Spin conditions in density-matrix bounds: H₂BBH with B1–B2 at 2.3 Å, (5e, 7o)

The model geometry is planar C2v, with these bond lengths in Å: B1–B2 1.58; B1–H1 1.19; B2–H2, B2–H3 1.21. Angles: B2–B1–H1 180°, H2–B2–B1 121°. From there B1–B2 is set to 2.3 Å, the pieces moving rigidly. H is the Coulomb Hamiltonian of 5 electrons in the 7 natural orbitals of a ²B₁ CASSCF/cc-pVDZ solution, with 4 inner orbitals (3 a₁, 1 b₂) kept full. This finite model is defined by its integrals in double precision, and its lower bounds say nothing about the continuum.

Orbitals (C2v labels; main atomic weights):
1 (a₁): σ(B1–H1); H1 1s 47%, B1 2s 28%
2 (a₁): σ(B1–B2); B1 2s 32%, B2 2p 32%, B1 2p 28%
3 (b₁): π(B1–B2); B1 2p 84%, B2 2p 15%
4 (a₁): σ*(B1–B2); B2 2p 38%, B1 2s 29%, B2 2s 17%
5 (b₁): π*(B1–B2); B2 2p 68%, B1 2p 16%, non-valence 16%
6 (a₁): σ*(B1–H1); H1 1s 48%, B1 2p 37%
7 (b₂): B1 2p

The determinant Φ with occupations |2210000⟩ and unpaired spins up lies at −50.9222 hartree. E is H's lowest doublet eigenvalue, in millihartree (mEh) from there, and −E will be called the correlation energy. How much does each way of imposing the spin tighten the lower bound, and can the bounds order the doublet and the quartet of this H?

Energy bounds are rounded outwards (lower ones down, upper ones up). The gaps and percentages that follow come from the printed numbers.

⟨H⟩ is linear in the one- and two-electron density matrices (the moments), so its minimum under conditions that every state obeys is a lower bound, here certified in interval arithmetic. The minimizing moments are called the optimum. With annihilators a, occupations n = a†a and their total N, ⟨B†B⟩ ≥ 0 for any linear combination B of monomials aa (D), a†a† (Q) or a†a (G). For aaa (T1) or a†aa (T2), the three-electron terms cancel in ⟨B†B + BB†⟩ ≥ 0. T2′ is ⟨B†B + CC†⟩ ≥ 0, where C is of type a†aa and B adds single annihilators to it.

Full CI (136 ²B₁ functions) gives a state Ψ with the leading weights |2210000⟩ 0.932, |2012000⟩ 0.019, |2101100⟩ 0.017, |2111000⟩ 0.0071, |2010002⟩ 0.0066, |0210020⟩ 0.0050 and occupations 1.975, 1.915, 0.981, 0.071, 0.023, 0.018, 0.016. Ψ proves E ≤ −61.368 and is numerically exact, so a lower bound's gap to that is its own slack. The lowest quartet (⁴A₂, led by |2110001⟩ 0.901, |2100101⟩ 0.038) is at most 146.508 and the lowest sextet (⁶A₂, led by |1111001⟩ 0.897, |1101101⟩ 0.050) is at most 489.0.

With only ⟨X(N − 5)⟩ = 0, for X = 1 or a†a, every spin is admitted. ⟨X(S_z − 1/2)⟩ = 0 admits every S ≥ 1/2. ⟨S²⟩ = 3/4 can also be put on spin-averaged moments. One can also fix ⟨S²⟩ together with any S_z of the doublet. In the top component, S_z = 1/2, which is Ψ's and has 3 ↑ and 2 ↓ electrons, ⟨S₋S₊⟩ = 3/4 − 1/2×3/2 = 0, so ⟨XS₊⟩ = 0 as well.

Lower bounds on E, with gaps over the correlation energy:
imposed | moments | DQG | DQG+T1 | DQG+T1+T2′ | seconds | ⟨S²⟩ at DQG
no spin | 245 | −77.98 (27%) | −71.59 (17%) | −62.160 (1.3%) | 0.2/0.3/1.5 | 0.68
S², averaged | 245 | −77.11 (26%) | −71.20 (16%) | −62.149 (1.3%) | 0.1/0.3/1.5 | 0.75
S_z = 1/2 alone | 595 | −69.61 (13%) | −64.58 (5.2%) | −61.551 (0.30%) | 0.5/0.8/4.9 | 0.76
S², S_z = 1/2, S₊ | 595 | −69.33 (13%) | −64.41 (5.0%) | −61.527 (0.26%) | 0.4/0.6/4.5 | 0.75

The top component closes 49% of the averaged DQG gap.

With S_z = 1/2 alone, the DQG optimum breaks ⟨XS₊⟩ = 0 for X = a†₃↓a₃↑.
term of XS₊ | Ψ | that optimum
a†₁↑a†₃↓a₃↑a₁↓ | −0.001 | −0.001
a†₂↑a†₃↓a₃↑a₂↓ | −0.002 | −0.003
n₃↓ − n₃↑n₃↓ | 0.006 | 0.012
a†₃↓a†₄↑a₄↓a₃↑ | −0.003 | −0.001
a†₃↓a†₅↑a₅↓a₃↑ | 0.000 | 0.000
a†₃↓a†₆↑a₆↓a₃↑ | 0.000 | −0.001
a†₃↓a†₇↑a₇↓a₃↑ | 0.000 | 0.001
sum | 0.000 | 0.007

Even in the top component, the DQG optimum violates T1, for example on orbitals 1 [σ(B1–H1)], 2 [σ(B1–B2)], 4 [σ*(B1–B2)] and 6 [σ*(B1–H1)]. Take B₁ = a₆↑a₄↑a₂↑ and B₂ = a₆↑a₄↑a₁↑ (braces are anticommutators).
rounded mean of | Ψ | DQG
{B₁†, B₁} = n₂↑n₄↑n₆↑ + (1−n₂↑)(1−n₄↑)(1−n₆↑) = 1 − n₂↑ − n₄↑ − n₆↑ + n₂↑n₄↑ + n₂↑n₆↑ + n₄↑n₆↑ | 0.0084 | 0.0029
{B₂†, B₂} = n₁↑n₄↑n₆↑ + (1−n₁↑)(1−n₄↑)(1−n₆↑) | 0.0016 | 0.0016
{B₁†, B₂} = [n₄↑n₆↑ − (1−n₄↑)(1−n₆↑)]a†₂↑a₁↑ = −(1 − n₄↑ − n₆↑)a†₂↑a₁↑ | −0.0026 | −0.0050
In the last column the cross term's size exceeds the Cauchy–Schwarz limit √(0.0029×0.0016) = 0.0022. For B = B₁ + B₂, ⟨B†B + BB†⟩ = 0.0029 + 0.0016 − 2×0.0050 = −0.0055, against 0.0048 in Ψ. Alone, this 2×2 block gives E ≥ −69.21, closing 1.5% of the gap.

There too, the DQG optimum violates T2, for example on orbitals 1 [σ(B1–H1)] and 3 [π(B1–B2)]. For B = a†₁↓a₃↑a₁↑, {B†, B} = n₁↑(1−n₁↓)n₃↑ + (1−n₁↑)n₁↓(1−n₃↑) = n₁↓ − n₁↑n₁↓ + n₁↑n₃↑ − n₁↓n₃↑ has the mean 0.003 in Ψ, but −0.003 in that optimum. Alone, this inequality gives E ≥ −69.30, closing 0.4% of the gap.

With averaged moments, the DQG optimum violates T1, for example on orbitals 2 [σ(B1–B2)], 3 [π(B1–B2)], 4 [σ*(B1–B2)] and 7 [B1 2p]. Take B₁ = a₇↓a₇↑a₄↑, B₂ = a₄↑a₃↓a₃↑ and B₃ = a₄↑a₂↓a₂↑.
rounded mean of | averaged Ψ | DQG
{B₁†, B₁} = n₄↑n₇↑n₇↓ + (1−n₄↑)(1−n₇↑)(1−n₇↓) = 1 − n₄↑ − n₇↑ − n₇↓ + n₄↑n₇↑ + n₄↑n₇↓ + n₇↑n₇↓ | 0.9563 | 0.9472
{B₂†, B₂} = n₃↑n₃↓n₄↑ + (1−n₃↑)(1−n₃↓)(1−n₄↑) | 0.0105 | 0.0300
{B₃†, B₃} = n₂↑n₂↓n₄↑ + (1−n₂↑)(1−n₂↓)(1−n₄↑) | 0.0105 | 0.0169
{B₁†, B₂} = [n₄↑ + (1−n₄↑)]a†₇↑a†₇↓a₃↓a₃↑ = a†₇↑a†₇↓a₃↓a₃↑ | 0.0001 | 0.0019
{B₁†, B₃} = [n₄↑ + (1−n₄↑)]a†₇↑a†₇↓a₂↓a₂↑ = a†₇↑a†₇↓a₂↓a₂↑ | −0.0798 | −0.1067
{B₂†, B₃} = [n₄↑ + (1−n₄↑)]a†₃↑a†₃↓a₂↓a₂↑ = a†₃↑a†₃↓a₂↓a₂↑ | −0.0001 | −0.0169
For B = B₁ + 3B₂ + 7B₃, the last column gives ⟨B†B + BB†⟩ = 0.9472 + 9×0.0300 + 49×0.0169 + 6×0.0019 − 14×0.1067 − 42×0.0169 = −0.1469, against 0.4445 in the averaged Ψ.

The quartet is bounded with averaged moments and ⟨S²⟩ = 15/4. With the top component's bounds and the two trial energies, that encloses its height above the doublet.
conditions | quartet ≥ | at least | at most
DQG | 115.2 | 115.2 − (−61.368) = 176.568 | 146.508 − (−69.33) = 215.838
DQG+T1 | 124.7 | 124.7 − (−61.368) = 186.068 | 146.508 − (−64.41) = 210.918
DQG+T1+T2′ | 134.36 | 134.36 − (−61.368) = 195.728 | 146.508 − (−61.527) = 208.035
DQG proves that the doublet is the lower of the two in these orbitals, and the last rung pins the splitting to a width of 12.307, or 5.9% of the trial energies' difference.